Lattice gas on a chain with the infinite-range repulsion 256(3/4)ʳ, altered at short range

Each site of an infinite chain holds at most one classical particle, and every pair at distance r costs V(r) = 256(3/4)ʳ, except that V(2) = 81. Bound the least energy per site, E₀, over all configurations of density θ = 2/7, 2/5, 3/7 or 2/3.

Bounds, including those on the terms of a sum, are rounded outwards (lower ones down, upper ones up). Gaps come from the printed bounds.

Number the particles along the chain. The distance from one to its k-th successor is an integer with mean k/θ. If a potential U is convex, Jensen's inequality says that it costs least when that distance takes only the two nearest integers. Summing over k gives Hubbard's lower bound.

Here V = 192, 81, 108, 81, 243/4, 729/16, … is not convex, as its second difference is −54 at r = 3. The greatest convex U below V differs from it in U(3) = 71.634375, U(4) = 62.26875, U(5) = 52.903125 and U(6) = 43.5375.

Another bound treats distances below R exactly, by a linear program over the frequencies of R-site windows. The positive tail can be dropped, or kept as a convex potential by extending it linearly inwards. For R = 3 the extension is 162 and 135 at r = 1 and 2, which leaves 30 and −54 for the windows. Hubbard's bound on the convex part is then added to theirs.

At θ = 2/7, k = 1 to 2 cost at least (U(3) + U(4))/2 ≥ 66.951 and U(7) ≥ 34.171 per particle. Each further 2 in k adds 7 to the distances, and all those terms add at least 19.821. The sum, times θ, gives E₀ ≥ 34.555. The most even pattern, 1001000 repeated, has E ≤ 42.427. Repeating 1010000 does better, with E ≤ 36.024. So Hubbard's bound leaves a gap of 4.1% of that energy. The table gives the lower bounds from windows, with their gaps.

R | tail dropped | tail kept
3 | 0 (100%) | 26.998 (25%)
6 | 17.357 (52%) | 35.676 (0.97%)
8 | 25.131 (30%) | 35.676 (0.97%)
10 | 30.623 (15%) | 35.848 (0.49%)

So 35.848 ≤ E₀ ≤ 36.024.

At θ = 2/5, k = 1 to 2 cost at least (U(2) + U(3))/2 ≥ 76.317 and U(5) ≥ 52.903 per particle. Each further 2 in k adds 5 to the distances, and all those terms add at least 58.105. The sum, times θ, gives E₀ ≥ 74.930. The most even pattern, 10100 repeated, has E ≤ 85.343. Repeating 1010101000 does better, with E ≤ 81.371. So Hubbard's bound leaves a gap of 7.9%.

R | tail dropped | tail kept
3 | 16.200 (80%) | 74.542 (8.4%)
6 | 48.600 (40%) | 80.448 (1.1%)
8 | 62.268 (23%) | 81.239 (0.16%)
10 | 69.957 (14%) | 81.239 (0.16%)

So 81.239 ≤ E₀ ≤ 81.371.

At θ = 3/7, k = 1 to 3 cost at least (2U(2) + U(3))/3 ≥ 77.8781, (U(4) + 2U(5))/3 = 56.025 and U(7) ≥ 34.1718 per particle. Each further 3 in k adds 7 to the distances, and all those terms add at least 35.9963. The sum, times θ, gives E₀ ≥ 87.459. The most even pattern, 1010100 repeated, has E ≤ 97.573. Repeating 10101010101000 does better, with E ≤ 95.383. So Hubbard's bound leaves a gap of 8.3%.

R | tail dropped | tail kept
3 | 23.142 (76%) | 89.857 (5.8%)
6 | 57.857 (39%) | 94.076 (1.4%)
8 | 74.129 (22%) | 95.048 (0.35%)
10 | 83.282 (13%) | 95.277 (0.11%)

So 95.277 ≤ E₀ ≤ 95.383.

At θ = 2/3, k = 1 to 2 cost at least (U(1) + U(2))/2 = 136.5 and U(3) ≥ 71.63 per particle. Each further 2 in k adds 3 to the distances, and all those terms add at least 186.09. The sum, times θ, gives E₀ ≥ 262.81. The most even pattern, 110 repeated, has E ≤ 297.28. Repeating 111101010 does better, with E ≤ 287.77. So Hubbard's bound leaves a gap of 8.7%.

R | tail dropped | tail kept
3 | 91.00 (68%) | 279.27 (3.0%)
6 | 201.25 (30%) | 287.42 (0.12%)
8 | 239.92 (17%) | 287.42 (0.12%)
10 | 261.39 (9.2%) | 287.42 (0.12%)

So 287.42 ≤ E₀ ≤ 287.77.

The linear programs took 0.7 s.